A spin-3 Bose gas with collision energies 5, 0, 5, 1: bounds for all particle numbers

N bosons of spin f = 3 share one spatial mode, so each has 7 states. With n_F the number of pairs of total spin F = 0, 2, 4, 6,
H = 5 n₀ + 5 n₄ + n₆.
Bound the ground-state energy E_N for every N, and the energy per pair e = lim 2E_N/N².

After allowing for any numerical error, bounds are rounded outwards (lower ones down, upper ones up). Gaps and percentages come from the printed numbers.

The energy per pair is linear in the fractions x_F of pairs with each F, and any condensate bounds it from above. In one Zeeman state the x_F are squared Clebsch–Gordan coefficients, and the energies are about 1 for |3⟩, 2.818 for |2⟩, 1.753 for |1⟩ and 2.316 for |0⟩. The lowest has x = (0, 0, 0, 1). Among all superpositions of two Zeeman states, the following have the two lowest interior minima. The state √p |2⟩ + √(1 − p) |0⟩ has (31/11) p² + (535/231) (1 − p)² + (314/231) p(1 − p), which is 80909/50358 ≤ 1.607 at p = 189/436. The state √p |1⟩ + √(1 − p) |0⟩ has (135/77) p² + (535/231) (1 − p)² + (800/231) p(1 − p), which is 11335/6468 ≤ 1.753 at p = 27/28. A search over all 7 amplitudes finds nothing below the best of these, so e ≤ 1.000, with x ≈ (0, 0, 0, 1.000).

For k = 1, …, 6, the rank-k multipole's square, N + 2 Σ R_k(F) n_F with the 6j symbol R_k(F) = 7{3 3 F; 3 3 k}, isn't negative. So G_k = Σ R_k(F) x_F ≥ −1/(N − 1), which tends to 0. Minimizing over the x_F under such conditions bounds e from below. Start from e ≥ 0 at x₂ = 1, and each time impose the violated one that gains most.
1. G₄ = (198 x₀ − 99 x₂ + 97 x₄ + 9 x₆)/198 is −0.5 there. Imposing G₄ ≥ 0 gives e ≥ 0.916, at x₂ = 1/12 and x₆ = 11/12. In its place, G₁ (which was −0.75) would give 0.500.
All 6 now hold. As Σ x_F = 1,
5 x₀ + 5 x₄ + x₆ = 11/12 + (11/6) G₄ + (9/4) x₀ + (86/27) x₄,
so for every N, (11/12) N(N − 1) − (11/6) N ≤ 2E_N ≤ N(N − 1).

Unrounded, the best condensate has G₁ ≈ 0.75, G₂ ≈ 0.42, G₃ ≈ 0.17, G₄ ≈ 0.045, G₅ ≈ 0.0076, G₆ ≈ 0.00058. Its excess of 0.084 over 0.916 comes from the certificate's terms (multiplier times value in the unrounded state), led by (11/6)·0.0455 for G₄ (99%). The other 1% is rounding.

Any q of the bosons have at least the q-particle ground energy, so that energy per pair also bounds e. It can be taken for the plain H, or after subtracting the best multiples of the G_k.
q | levels | e ≥, plain | e ≥, with G_k | gap | time
2 | 4 | 0.000 | 0.916 | 6.7% | <1 ms
3 | 8 | 0.631 | 0.945 | 4.4% | 40 ms
4 | 18 | 0.976 | 0.993 | 0.56% | 50 ms
6 | 58 | 0.999 | 0.999 | 0.080% | 40 ms
8 | 151 | 0.999 | 0.999 | 0.080% | 60 ms
12 | 676 | 0.999 | 0.999 | 0.080% | 0.4 s
Gaps are shares of 9/4 − 1.000, the gain over the mean pair energy. So 0.999 ≤ e ≤ 1.000, with the lower bound from the row q = 6, whose own certificate isn't printed.

At finite N, the bounds on E_N are:
N | ≥ (same certificate) | ≥ (linear program at this N) | ≤ (diagonalization) | ≤ (condensate)
8 | 18.3 | 18.3 | 28.0 | 28.0
9 | 24.7 | 24.7 | 36.0 | 36.0
12 | 49.5 | 49.5 | 66.0 | 66.0
16 | 95.3 | 95.3 | 120.0 | 120.0
24 | 231.0 | 231.0 | 276.0 | 276.0